Which orbitals give the best lower bound from a few operators: 5 electrons in 4 orbitals of CH₃CH₂···F···SiH₃ with F 1.74 Å from C2 and 2.09 Å from Si

The reacting complex CH₃CH₂···F···SiH₃, with F 1.74 Å from C2 and 2.09 Å from Si, in a straight line. We keep 5 electrons in 4 atom-centred combinations of ROHF/cc-pVDZ orbitals of the doublet, and freeze the other 38. They are 1 = p(F→C2), 2 = sp(C2→F), 3 = p(F), 4 = sp(Si).

Let a_p and b_p remove an up and a down electron from orbital p, and E_pq = a_p†a_q + b_p†b_q. Then H = Σ h_pq E_pq + ½ Σ (pq|rs) (E_pq E_rs − δ_qr E_ps) is defined by these rounded integrals, with h_pq = h_qp and (pq|rs) = (qp|rs) = (rs|pq). Any others are set to zero. That can drop small repulsion integrals, apart from their mean field, which we add to h. With that and the rounding, this H is only a model of the active space. Energies are in millihartree.
h11 = −3282, h22 = −1610, h33 = −3147, h44 = −1354, h12 = −151, h14 = 99, h23 = −4, h24 = −10, h34 = 1
(11|11) = 968, (11|22) = 393, (11|33) = 824, (11|44) = 307, (22|22) = 663, (22|33) = 343, (22|44) = 170, (33|33) = 877, (33|44) = 306, (44|44) = 390
(12|12) = 10, (13|13) = 49, (14|14) = 8, (23|23) = 3, (34|34) = 6
(11|12) = −25, (11|14) = 16, (11|23) = 2, (11|24) = −3, (22|12) = 2, (22|24) = −13, (33|12) = −21, (33|14) = 14, (33|23) = 2, (44|14) = −10, (44|24) = −8
(12|14) = −2, (13|23) = −2, (13|34) = −2, (23|34) = 2

E₀ is the lowest energy of this finite-basis H for 5 electrons with total spin 1/2. ⟨H⟩ is linear in the moments γ_pq = ⟨E_pq⟩ and Γ(pq|rs) = ⟨E_pq E_rs⟩ − δ_qr γ_ps, the spin-free one- and two-electron reduced density matrices (RDMs). As H is real, we can take the state to be real, with γ_pq = γ_qp and Γ(pq|rs) = Γ(rs|pq) = Γ(qp|sr). Minimizing ⟨H⟩ over all values of the moments that meet a chosen set of necessary conditions is a semidefinite program, and gives a lower bound (the variational 2-RDM method, or bootstrap).

Our operators are the excitations E_pq, the triplet excitations M_pq = √6 b_p†a_q, the singlet pairs S_pq = b_q a_p + b_p a_q, the triplet pairs T_pq = √6 a_q a_p, the hole pairs S† and T†, and c_p = √2 a_p and c†. The square roots only clear fractions. Averaging a state over all directions of its spin leaves γ and Γ unchanged, so we always do so, for trial states too. Then γ and Γ determine the averages of our operators' products. Normal ordering gives
⟨E_pq†E_rs⟩ = δ_pr γ_qs + Γ(qp|rs)
⟨M_pq†M_rs⟩ = 3δ_pr γ_qs − Γ(qp|rs) − 2Γ(qs|rp)
⟨S_pq†S_rs⟩ = Γ(pr|qs) + Γ(ps|qr)
⟨T_pq†T_rs⟩ = Γ(pr|qs) − Γ(ps|qr)
For holes, add 2δ_pq w_rs + 2δ_rs w_pq − δ_ps w_rq − δ_rq w_ps to each Γ(pq|rs), where w = δ − γ.

The N-representability conditions that we impose are:
- Sum rules, two for the number of electrons and one for the total spin: Σ γ_pp = 5, Σ_r Γ(pq|rr) = 4γ_pq and Σ Γ(pq|qp) = −4.
- Box bounds: 0 ≤ γ_pp ≤ 2, 0 ≤ Γ(pp|qq) ≤ 4, and any other γ is within ±1 and Γ within ±2.
- ⟨A†A⟩ ≥ 0 for each single operator A above.
- The square O†O has ⟨O†O⟩ ≥ 0 for every real combination O of the operators in a chosen basis, so that their moment matrix ⟨A†B⟩ is positive semidefinite. It has a block for each type of operator, and the constant 1 counts as type E. Complete blocks give the P (S, T), Q (S†, T†) and G (E, M) conditions.

This H is small enough to diagonalize, so we do that first. To make a trial state, we take the main kets of the exact lowest state, and optimize and round their amplitudes. This trial state, which we don't normalize, gives an upper bound. In its kets, pq creates the singlet pair a_p†b_q† + a_q†b_p†, pp creates a_p†b_p†, and a lone p creates a_p†.
ψ = 100|11 33 4⟩ + 64|11 33 2⟩ + 62|12 33 4⟩ − 25|14 33 2⟩ + 23|22 33 4⟩ − 22|22 33 1⟩ + 21|33 44 1⟩ + 13|33 44 2⟩
Its energy is U ≈ −8315.714, and its correlation energy, counted from the determinant of its most occupied natural orbitals, is 28. The orbitals hold 1.48, 0.66, 2.00 and 0.86 electrons. By the gap we mean U minus the lower bound, and by a gain or loss a rise or fall of the lower bound. We also solve with complete blocks beforehand, and use that bound and E₀ to judge our progress and decide when to stop.

We start with these operators in the basis:
Complete blocks: T†
The bound is then −9098.

A complete block is the same condition in any orbitals, but a few operators are not, and nor are the box bounds. We add up to 24 operators in these orbitals, and then start again in localized orbitals that span the same space. To set that budget, we made a first run in each set of orbitals, not shown here. Each could go past 12 operators while its gap was still large, but had to stop once it had 24 or more. They added 24 and 24 respectively, and the second was cut off with its gap still large. We took the smallest number, but at least 12. At each step we look for single operators or small groups that would rule out the current minimizer, and shortlist them, mainly by cheap estimates that use ψ. We try each candidate by solving again, and keep the one that raises the bound most per operator. Those that we show or work through are picked afterwards: the winner, and a sample that favours large gains and violations. Choices are made before rounding, and ties or very near ties are broken arbitrarily. Gains, losses and computed bounds follow from the rounded gaps, so a very small gain or loss shows as zero. Moments, matrix entries, weights and other diagnostics are each rounded from unrounded values, so they can disagree in the last digits, or show as zero when small. Numbers are computed in floating point unless they are called proved. Proved bounds are rounded outwards, and the windows between them come from the printed numbers, as do percentages. By the minimizer we mean the optimal moments, taken near their analytic centre if they aren't unique.

In tables, O combines the new operators, and perhaps some already in the basis, so that its square has a negative average at the minimizer.

Steps 1 to 14, showing only what we keep:
step | gap | add | O | ⟨O†O⟩ | in ψ | gain
1 | 782 | E11, E12 | E12 − 0.5 E11 | −2.0 | 0.18 | 106
2 | 676 | E14 | E14 + 0.6 E11 | −2.6 | 0.51 | 87
3 | 589 | S11†, S33† | S11† + S33† | −8.0 | 0.10 | 98
4 | 491 | S12†, S14†, S44† | S33† − 0.8 S14† + 0.7 S44† − 0.6 S12† | −21 | 0.2 | 181
5 | 310 | S24† | S24† + S33† | −7.8 | 0.56 | 47
6 | 262.7 | S22† | S22† + S33† | −8.0 | 1.5 | 88.1
7 | 174.6 | E24 | E24 − 0.5 E11 | −0.94 | 0.61 | 41.4
8 | 133.2 | T12, T14 | T12 − 0.8 T14 | −1.9 | 0.12 | 41.6
9 | 91.6 | E33 | E11 − 0.9 E12 − 0.5 E33 | −0.40 | 0.17 | 13.9
10 | 77.7 | S12, S22 | S22 − 0.7 S12 | −1.4 | 0.13 | 40.6
11 | 37.1 | S23† | S23† + S33† | −8.0 | 0 | 8.0
12 | 29.10 | E32 | E32 + 0.6 E11 | −1.5 | 0.90 | 7.27
13 | 21.83 | E42 | E32 − 0.9 E42 | −1.4 | 0.20 | 2.00
14 | 19.83 | S14, S44 | S44 + 0.4 S14 | −0.25 | 0.015 | 8.40

The dual solution is a certificate: it writes ⟨H⟩ as the bound plus nonnegative terms, such as weighted squares. A term's slack is its value in ψ, so the slacks add up to the gap and show where the bound, or ψ, falls short. In a tight certificate, an operator's square can therefore have a large weight only if the operator nearly annihilates ψ. A certificate's split into squares isn't unique, so squares that we quote in different places can come from different splits. If a square averages to −v at the minimizer, forcing it up to zero should raise the bound by about kv²/2, where k is its stiffness. A new operator often gains more than that, since it allows other squares too. One extra solve gives the stiffness of every square: 1/k = gᵀ(∇²Φ)⁻¹g, where g is the gradient of that average with respect to the independent moments, and Φ = −μ Σ log det is the interior-point solver's barrier, summed over the blocks and scalar inequalities, at the central path's point with μ = gap/200. These estimates can be a poor guide, so we leave them out at steps where box bounds account for much of the gap.

Step 15. The gap is 11.43. We try 28 candidates, and show 10.
Slack in each block or other part of the certificate, leaving out any that rounds to zero: E 2.2, S 0.8, S† 2.9, T 0.8, T† 4.7.
Terms with most slack, taking at most one from each block: the square of T14† + 0.46 T24† + … with weight 50 has 3.2; the square of S11† + 0.91 S12† + 0.52 S22† + 0.47 S33† + … with weight 61 has 1.8.
(a) The minimizer has Γ(22|24) = 0.066 (0.02 in ψ; coefficient −26 in ⟨H⟩, counting every term with this moment), Γ(24|42) = −0.49 (−0.41 in ψ; coefficient 0 in ⟨H⟩), Γ(11|22) = 0.81, Γ(12|21) = 0.27, Γ(12|22) = 0.17, Γ(12|24) = 0.38, Γ(14|22) = −0.42, Γ(22|22) = 0.06 and Γ(22|44) = 0.52. For O = S22 − S24 − 0.3 S12,
⟨O†O⟩ = 2Γ(22|22) + [Γ(22|44) + Γ(24|42)] + 0.09[Γ(11|22) + Γ(12|21)] − 4Γ(22|24) − 1.2Γ(12|22) + 0.6[Γ(12|24) + Γ(14|22)] = 0.12 + 0.03 + 0.10 − 0.26 − 0.20 − 0.02 = −0.23, against 0.022 in ψ.
Adding S24 would give the enlarged matrix the lowest eigenvalue −0.13, whose eigenvector's square has stiffness 110, which suggests a gain of 0.93. It gains 2.14.
(b) The minimizer has Γ(14|22) = −0.417 (−0.35 in ψ; coefficient 0 in ⟨H⟩), Γ(12|21) = 0.267 (0.20 in ψ; coefficient 10 in ⟨H⟩), Γ(12|24) = 0.377 (0.344 in ψ; coefficient 0 in ⟨H⟩) and Γ(11|22) = 0.807. For O = T12 − 0.7 T24,
⟨O†O⟩ = [Γ(11|22) − Γ(12|21)] + 0.49[Γ(22|44) − Γ(24|42)] − 1.4[Γ(12|24) − Γ(14|22)] = 0.540 + 0.495 − 1.112 = −0.077, against 0.032 in ψ.
Adding T24 would give eigenvalue −0.063 and stiffness 320, so we expect 0.64. It gains 0.95.
(c) The minimizer has Γ(24|43) = 0.35 (0.00 in ψ; coefficient 0 in ⟨H⟩) and γ34 = −0.13 (0.00 in ψ; coefficient 2 in ⟨H⟩). For A = S34†, B = S24† and C = S44†,
⟨A†A⟩ = 2 − γ33 − γ44 + Γ(33|44) + Γ(34|43) = 0
⟨A†B⟩ = −γ23 + Γ(23|44) + Γ(24|43) = 0.37, ⟨B†B⟩ = 2 − γ22 − γ44 + Γ(22|44) + Γ(24|42) = 0.47
⟨A†C⟩ = −2γ34 + 2Γ(34|44) = 0.11, ⟨B†C⟩ = −2γ24 + 2Γ(24|44) = −0.48, ⟨C†C⟩ = 4 − 4γ44 + 2Γ(44|44) = 0.62
So O = A − 0.8B − 0.5C has ⟨O†O⟩ = −0.63, against 0.11 in ψ.
Adding S34† would give eigenvalue −0.39 and stiffness 0.10, so we expect 0.01. It gains 0.97.
Gains from other candidates: E22 → 1.90; E34 → 0.70; E41 → 0.73; M31 and M34 → 1.08; M32, M42 and M44 → 0.10; M32 and M44 → 0.06; S13† → 0.05.
We keep S24, which takes a singlet pair from sp(C2→F) and sp(Si). To see why S24 and S14 go together, note that S24|12 33 4⟩ = S14|11 33 4⟩ and S24|14 33 2⟩ = S14|11 33 4⟩. In ψ, |12 33 4⟩, |14 33 2⟩ and |11 33 4⟩ have amplitudes 62, −25 and 100, so they cancel in S24 − 0.37 S14. Its square averages to 0.013 in ψ, against 0.074 for S24 alone. The new certificate has S24 in the square of S24 − 0.49 S44 − 0.38 S14 − 0.29 S22 + …, with weight 19, and its cross terms with S24 supply −22 of the coefficient −26 of Γ(22|24) in ⟨H⟩.

Step 16. The gap is 9.29. We try 23 candidates, and show 6.
add | lowest eigenvector of the enlarged matrix | eigenvalue −v | eigenvector's square in ψ | k | kv²/2 | gain
1 | 0.5 E11 − 0.4 E12 + 0.2 E14 − 0.7 + … | −0.010 | 0.0050 | 46000 | 2.3 | 2.96
E34 | 0.8 E34 − 0.5 E24 + 0.3 E11 − 0.2 E12 + … | −0.18 | 0.033 | 0.17 | <0.01 | 0.09
M12, M33 | 0.9 M33 + 0.4 M12 | −0.023 | 0.039 | 150 | 0.04 | 0.05
S11 | 0.6 S12 − 0.5 S11 − 0.4 S14 − 0.4 S22 + … | −0.029 | 0.0086 | 7100 | 3.0 | 2.24
S34† | 0.7 S34† − 0.6 S24† − 0.3 S44† − 0.2 S33† + … | −0.23 | 0.006 | 0.065 | <0.01 | 0.06
T24 | 0.9 T12 − 0.4 T24 − 0.3 T14 | −0.0089 | 0.019 | 500 | 0.02 | 0.03
We keep the constant.

Step 17. The gap is 6.33. We try 16 candidates, and show 7.
The off-diagonal moments that lower the minimizer's energy most, relative to ψ, are γ14 = −0.421 (−0.405 in ψ; coefficient 198 in ⟨H⟩), Γ(14|33) = −0.832 (−0.809 in ψ; coefficient 28 in ⟨H⟩) and Γ(11|14) = −0.352 (−0.334 in ψ; coefficient 32 in ⟨H⟩).
add | eigenvector | −v | in ψ | k | kv²/2 | gain
E23 | 0.6 E14 + 0.5 E24 + 0.4 E32 + 0.06 E23 + … | −0.0040 | 0.013 | 5.7 | <0.01 | 0.01
E34 | 0.8 E34 − 0.5 E24 + 0.3 E11 − 0.2 E12 + … | −0.24 | 0.041 | 0.15 | <0.01 | 0.24
E41 | 0.6 E42 − 0.5 E12 + 0.4 E11 − 0.2 E41 + … | −0.0080 | 0.0051 | 660 | 0.02 | 0.30
S11 | 0.6 S12 − 0.6 S22 − 0.4 S11 − 0.3 S14 + … | −0.015 | 0.0035 | 5600 | 0.63 | 1.25
S34 | 0.8 S24 − 0.3 S44 − 0.3 S34 − 0.3 S14 + … | −0.10 | 0.092 | 0.11 | <0.01 | 0.09
S13† | 0.7 S13† + 0.5 S11† + 0.4 S33† − 0.3 S14† + … | −0.082 | 0.0017 | 0.016 | <0.01 | 0.15
S34† | 0.7 S34† − 0.6 S24† − 0.3 S44† − 0.2 S33† + … | −0.29 | 0.008 | 0.048 | <0.01 | 0.09
We keep S11, which takes a singlet pair from p(F→C2). Note that S12|12 33 4⟩ = S11|11 33 4⟩ and S12|14 33 2⟩ = −0.5 S11|11 33 4⟩. In ψ, |12 33 4⟩, |14 33 2⟩ and |11 33 4⟩ have amplitudes 62, −25 and 100, so they cancel in S12 − 0.74 S11. Its square averages to 0.34 in ψ, against 1.0 for S12 alone. The new certificate has S11 in the square of S22 − 0.72 S12 − 0.56 S24 + 0.36 S11 + …, with weight 67.

With 24 operators added, the bound is −8320.79 and the gap is 5.08.

The sum-of-squares certificate for the conditions that we chose, rounded to rational numbers and verified in exact arithmetic, proves E₀ ≥ −8320.80. These are some of its main squares:
weight | operator | slack
118 | S22 − 0.59 S12 + 0.2 S11 − 0.12 S24 + … | 0.9
100 | S12† + 0.67 S22† − 0.32 S24† − 0.07 S14† + … | 0.3
41 | S44 − 0.87 S24 + 0.77 S14 + 0.3 S11 + … | 0.8
Note that S22|22 33 4⟩ = S12|12 33 4⟩. These kets have amplitudes 23 and 62 in ψ, so they cancel in S22 − 0.37 S12. Its square averages to 0.020 in ψ, against 0.15 for S22 alone.
The operator S12† + 0.6 S22† puts an electron into the bonding combination of p(F→C2) and sp(C2→F), φ1 + 0.6φ2 (where φ_p is orbital p), which already holds 1.90 electrons. So its square averages to only 0.052 in ψ, against 0.82 for S12† alone.
Note that S44|33 44 1⟩ = −2 S14|11 33 4⟩. These kets have amplitudes 21 and 100 in ψ, so they cancel in S44 + 0.42 S14. Its square averages to 0.019 in ψ, against 0.088 for S44 alone.

With the trial state, we have proved −8320.80 ≤ E₀ ≤ −8315.71, a window of 5.09, or 18% of ψ's correlation energy. Our earlier diagonalization gave E₀ ≈ −8315.81, so the lower bound is off by 4.99 and the upper by 0.10.

Now take localized orbitals. In terms of the first set of orbitals χ, they are:
1 = σ(F–C2) ≈ 0.88χ1 + 0.43χ2 − 0.21χ4
2 = p(F) ≈ χ3
3 = sp(C2) + sp(Si) ≈ 0.47χ2 + 0.88χ4
4 = σ*(C2–F–Si) ≈ −0.48χ1 + 0.77χ2 − 0.42χ4
The integrals are rounded afresh, so E₀ may change a little:
h11 = −3039, h22 = −3147, h33 = −1418, h44 = −1787, h12 = −1, h13 = −2, h14 = 628, h24 = −6, h34 = −121
(11|11) = 709, (11|22) = 692, (11|33) = 318, (11|44) = 509, (22|22) = 877, (22|33) = 314, (22|44) = 467, (33|33) = 314, (33|44) = 295, (44|44) = 493
(12|12) = 38, (13|13) = 35, (14|14) = 144, (23|23) = 8, (24|24) = 14, (34|34) = 93
(11|13) = 20, (11|14) = −174, (11|24) = 2, (11|34) = 55, (22|14) = −218, (22|24) = 2, (22|34) = 18, (33|13) = −21, (33|14) = −12, (33|34) = −25, (44|13) = 48, (44|14) = −35, (44|34) = 100
(12|23) = −3, (12|24) = −20, (13|14) = 23, (13|34) = 50, (14|34) = 35, (23|24) = 2

As before, we first diagonalize H, solve with complete blocks, and make a trial state:
ψ = 50|11 22 3⟩ − 6|22 44 3⟩ − 5|13 22 4⟩ + 2|22 44 1⟩ + |11 22 4⟩ − |14 22 3⟩ + |22 33 4⟩
Its energy is U ≈ −8317.185, and its correlation energy, counted from its first ket, is 26. The orbitals hold 1.95, 2.00, 1.00 and 0.05 electrons.

With the same starting basis, the bound is −12405.

Step 1. The gap is 4088. We try 22 candidates, and show 8.
Terms with most slack: 250(2 + Γ(14|33)) has 513; 204(2 + Γ(14|44)) has 407.
Off the diagonal, the energy is lowered most by Γ(14|22) = 2 (0.10 in ψ; coefficient −436 in ⟨H⟩), Γ(11|14) = 2 (0.06 in ψ; coefficient −348 in ⟨H⟩), Γ(34|44) = −2 (0.01 in ψ; coefficient 200 in ⟨H⟩) and Γ(14|14) = −2 (−0.23 in ψ; coefficient 144 in ⟨H⟩).
add | O | ⟨O†O⟩ | in ψ | gain
E13, E14, E34, E44 | E13 + E14 + E34 + E44 | −24 | 0.2 | 1548
M11, M13, M14 | M11 − M13 + M14 | −36 | 0.2 | 879
M11, M14, M33, M34 | M14 − M34 + 0.8 M11 − 0.7 M33 | −47 | 1.3 | 1520
M22, M24 | M22 − M24 | −12 | 0 | 8
S13, S14, S34, S44 | S14 + S34 + S44 + 0.9 S13 | −45 | 0.5 | 2216
S13, S34 | S34 + 0.9 S13 | −6.4 | 0.59 | 735
S14, S44 | S14 + S44 | −8.0 | 0.04 | 556
S13†, S14†, S34†, S44† | S13† + S14† + 0.9 S34† + 0.8 S44† | −38 | 2.6 | 1539
We keep S13, S14, S34 and S44. The new certificate has S13 in the square of S34 + 0.72 S13 + 0.41 S14 + 0.17 S44, with weight 147, and its cross terms with S13 supply 88 of the coefficient 110 of Γ(11|34) in ⟨H⟩.

Step 2. The gap is 1872. We try 22 candidates, and show 11.
Slack by part: box bounds 1699, single operators 12, S 56, T† 105.
(a) The minimizer has Γ(13|43) = −2 (0.00 in ψ; coefficient 100 in ⟨H⟩), Γ(11|44) = 0.24, Γ(14|41) = −0.16 and Γ(33|33) = 0. For O = S14 + S33,
⟨O†O⟩ = [Γ(11|44) + Γ(14|41)] + 2Γ(33|33) + 4Γ(13|43) = 0.08 + 0.00 − 8.00 = −7.92, against less than 0.01 in ψ.
Adding S33 would constrain Γ(13|43), Γ(34|34), Γ(33|34) and Γ(13|33), whose box-bound terms have slack 200 + 186 + 61 + 42 = 489. It gains 671.
(b) The minimizer has Γ(14|22) = 2 (0.10 in ψ; coefficient −436 in ⟨H⟩), Γ(12|24) = 2 (−0.05 in ψ; coefficient −40 in ⟨H⟩), γ11 = 1.80, γ14 = −0.01, γ44 = 0.27, Γ(11|22) = 3.47, Γ(12|21) = −1.74, Γ(22|44) = 0.49 and Γ(24|42) = −0.18. For O = M21 + M24,
⟨O†O⟩ = [3γ11 − 2Γ(11|22) − Γ(12|21)] + [3γ44 − 2Γ(22|44) − Γ(24|42)] + 2[3γ14 − Γ(12|24) − 2Γ(14|22)] = 0.20 + 0.01 − 12.06 = −11.85, against 0 in ψ.
Adding M21 and M24 would constrain Γ(12|24) and Γ(14|22), whose box-bound terms have slack 219 + 41 = 260. They gain 197.
(c) The minimizer has Γ(14|14) = −2 (−0.23 in ψ; coefficient 144 in ⟨H⟩). For O = E14 + 0.7 E41,
⟨O†O⟩ = [γ44 + Γ(14|41)] + 0.49[γ11 + Γ(14|41)] + 1.4Γ(14|14) = 0.11 + 0.80 − 2.80 = −1.89, against 0.66 in ψ.
Adding E14 and E41 would constrain Γ(14|14), whose box-bound term has slack 255. They gain 193.
Gains from other candidates: E21 and E24 → 191; M22 and M24 → 8; M24 and M44 → 8; S11 → 552; S12 → 3; S22 → 115; S24 → 7; S12† and S24† → 204.
We keep S33, which takes a singlet pair from sp(C2) + sp(Si). The new certificate has S33 in the square of S33 − 0.31 S34 + 0.28 S14 + 0.26 S44 + …, with weight 91, and its cross terms with S33 supply all of the coefficient 100 of Γ(13|43) in ⟨H⟩.

Step 3. The gap is 1201. We try 22 candidates, and show 10.
Slack by part: box bounds 1065, single operators 14, S 42, T† 80.
Off the diagonal, the energy is lowered most by Γ(14|22) = 2 (0.10 in ψ; coefficient −436 in ⟨H⟩), Γ(14|14) = −2 (−0.23 in ψ; coefficient 144 in ⟨H⟩), γ34 = 0.72 (0.03 in ψ; coefficient −242 in ⟨H⟩) and Γ(13|44) = −1.28 (−0.02 in ψ; coefficient 96 in ⟨H⟩).
add | O | ⟨O†O⟩ | in ψ | gain
E14, E41 | E14 + 0.7 E41 | −1.8 | 0.66 | 196
E21, E24 | E21 − E24 | −3.9 | 0 | 194
M12, M24 | M12 + M24 | −12 | 0.1 | 78
M14, M41 | M14 − 0.7 M41 | −5.4 | 2.0 | 212
M21, M24 | M21 + M24 | −12 | 0 | 202
S11 | S11 + S44 + 0.9 S34 | −12 | 3.0 | 588
S22 | S22 + S34 + S44 | −12 | 4.1 | 130
S23 | S34 − 0.9 S23 | −6.1 | 0.84 | 5
S12†, S24† | S12† − S24† | −8.0 | 0 | 202
S14†, S22† | S14† − S22† | −8.0 | <0.01 | 80
We keep S11, which takes a singlet pair from σ(F–C2).

Step 4. The gap is 613. We try 22 candidates, and show 8.
(a) The minimizer has Γ(24|44) = 2 (0.00 in ψ; coefficient 0 in ⟨H⟩), Γ(22|44) = 0.62, Γ(24|42) = −0.29 and Γ(44|44) = 0.32. For O = S24 − S44,
⟨O†O⟩ = [Γ(22|44) + Γ(24|42)] + 2Γ(44|44) − 4Γ(24|44) = 0.33 + 0.64 − 8.00 = −7.03, against 0.11 in ψ.
Adding S24 would constrain Γ(24|44), whose box-bound term has slack 6. It gains 7.
(b) The minimizer has Γ(12|42) = 2 (0.00 in ψ; coefficient −40 in ⟨H⟩), γ11 = 1.74, γ22 = 1.93, γ44 = 0.32, Γ(11|44) = 0.16, Γ(14|41) = −0.10 and Γ(22|22) = 1.87. For O = S14† − S22†,
⟨O†O⟩ = [2 − γ11 − γ44 + Γ(11|44) + Γ(14|41)] + [4 − 4γ22 + 2Γ(22|22)] − 4Γ(12|42) = 0.00 + 0.02 − 8.00 = −7.98, against less than 0.01 in ψ.
Adding S14† and S22† would constrain Γ(12|42), whose box-bound term has slack 80. They gain 80.
(c) The minimizer has Γ(22|24) = −2 (0.00 in ψ; coefficient 4 in ⟨H⟩) and γ24 = 0. For O = M22 − M24,
⟨O†O⟩ = [3γ22 − 3Γ(22|22)] + [3γ44 − 2Γ(22|44) − Γ(24|42)] − 2[3γ24 − 3Γ(22|24)] = 0.18 + 0.01 − 12.00 = −11.81, against 0 in ψ.
Adding M22 and M24 would constrain Γ(22|24), whose box-bound term has slack 2. They gain 8. The new minimizer satisfies this square mainly by moving Γ(22|24) from −2 to 0.00.
Gains from other candidates: E12 and E24 → 76; E21 and E42 → 68; M12, M23 and M24 → 115; M12 and M24 → 78; S22 → 156.
We keep S22, which takes a singlet pair from p(F). The new certificate has S22 in the square of S22 − 0.99 S14 + 0.94 S11 + 0.35 S44 + …, with weight 10, and its cross terms with S22 supply all of the coefficient −40 of Γ(12|42) in ⟨H⟩.

Step 5. The gap is 457. We try 22 candidates, and show 11.
Terms with most slack: the square of T13† − 0.52 T34† − 0.09 T14† with weight 169 has 158; the square of S44 + 0.92 S11 + 0.68 S34 + 0.62 S14 + … with weight 29 has 100; 23(2 − Γ(22|34)) has 45.
(a) The minimizer has Γ(12|12) = −1.69 (0.00 in ψ; coefficient 38 in ⟨H⟩), γ11 = 1.80, γ22 = 1.92, Γ(11|22) = 3.46 and Γ(12|21) = −1.74. For O = M12 − M21,
⟨O†O⟩ = [3γ22 − 2Γ(11|22) − Γ(12|21)] + [3γ11 − 2Γ(11|22) − Γ(12|21)] + 6Γ(12|12) = 0.58 + 0.22 − 10.14 = −9.34, against 0.14 in ψ.
Adding M12 and M21 would give eigenvalue −4.7 and stiffness 12, so we expect 133. They gain 45.
(b) The minimizer has Γ(12|12) = −1.69 (0.00 in ψ; coefficient 38 in ⟨H⟩) and Γ(12|23) = 1.66 (0.01 in ψ; coefficient −6 in ⟨H⟩). For A = E12, B = E21, C = E32 and D = E24,
⟨A†A⟩ = γ22 + Γ(12|21) = 0.18
⟨A†B⟩ = Γ(12|12) = −1.69, ⟨B†B⟩ = γ11 + Γ(12|21) = 0.05
⟨A†C⟩ = Γ(12|23) = 1.66, ⟨B†C⟩ = Γ(12|32) = 0.93, ⟨C†C⟩ = γ22 + Γ(23|32) = 1.00
⟨A†D⟩ = Γ(12|42) = 0.20, ⟨B†D⟩ = γ14 + Γ(12|24) = 1.08, ⟨C†D⟩ = Γ(23|24) = −0.60, ⟨D†D⟩ = γ44 + Γ(24|42) = 0.03
So O = A + B − 0.7C − 0.6D has ⟨O†O⟩ = −8.3, against 0.52 in ψ.
Adding E12, E21, E24 and E32 would give eigenvalue −2.9 and stiffness 48, so we expect 202. They gain 114.
Gains from other candidates: E12, E21 and E24 → 83; E12, E21 and E32 → 76; M22, M24, M42 and M44 → 12; S12 → 3; S23 → 4; S24 → 7; S11† and S22† → 50; T13, T14 and T34 → 62; T14 and T34 → 40.
We keep E12, E21, E24 and E32. The new certificate has E32 in the square of E12 − 0.43 E32 − 0.24 E24 + 0.09 E21, with weight 38, and its cross terms with E32 supply −3.0 of the coefficient −6 of Γ(12|32) in ⟨H⟩.

Steps 6 to 16, showing only what we keep:
step | gap | add | O | ⟨O†O⟩ | in ψ | gain
6 | 343 | E42 | E12 − 0.6 E42 − 0.5 E32 | −0.89 | 1.0 | 55
7 | 287.7 | S11†, S44† | S11† + 0.4 S44† | −0.86 | 0.30 | 50.7
8 | 237.0 | S14† | S14† − 0.9 S11† | −2.1 | 0.03 | 61.0
9 | 176.0 | S13† | S11† − S13† | −3.1 | 0.07 | 58.6
10 | 117.4 | S34† | S13† + 0.5 S34† | −0.57 | 0.10 | 34.1
11 | 83.3 | S33† | S13† − S33† | −2.0 | 0.02 | 23.8
12 | 59.5 | E44 | E24 − E44 | −3.2 | 0.08 | 7.3
13 | 52.2 | M21, M24 | M24 + 0.7 M21 | −1.1 | 0 | 22.0
14 | 30.2 | S23 | S34 − 0.9 S23 | −6.3 | 0.84 | 5.9
15 | 24.34 | E23 | E23 + 0.9 E24 | −0.31 | 0 | 4.71
16 | 19.63 | E33 | E24 − 0.7 E33 | −1.8 | 0.49 | 2.68

With 24 operators added, the bound is −8334.14 and the gap is 16.95.

The sum-of-squares certificate for the conditions that we chose, rounded to rational numbers and verified in exact arithmetic, proves E₀ ≥ −8334.14. These are some of its main squares:
weight | operator | slack
150 | S11† + 0.19 S44† + 0.09 S33† + 0.07 S13† + … | 2.6
122 | S13† + 0.27 S34† − 0.19 S33† + 0.03 S44† | 1.7
90 | S34 + 0.46 S44 + 0.31 S14 − 0.21 S33 + … | 0.6
Note that S11†|22 44 3⟩ = S44†|11 22 3⟩. These kets have amplitudes −6 and 50 in ψ, so they cancel in S11† + 0.12 S44†. Its square averages to 0.0015 in ψ, against 0.057 for S11† alone.

With the trial state, we have proved −8334.14 ≤ E₀ ≤ −8317.18, a window of 16.96, or 65% of ψ's correlation energy. Our earlier diagonalization gave E₀ ≈ −8317.31, so the lower bound is off by 16.83 and the upper by 0.13.

Each set of orbitals has its own trial state, and complete blocks would leave them gaps of 1.449 and 1.496. So to compare them, we give how far each gap is above that:
operators added, at most | atom-centred orbitals | localized orbitals
0 | 781 | 4087
5 | 490 | 1200
10 | 173.2 | 456
14 | 76.3 | 235.5
19 | 18.38 | 50.7
24 | 3.63 | 15.45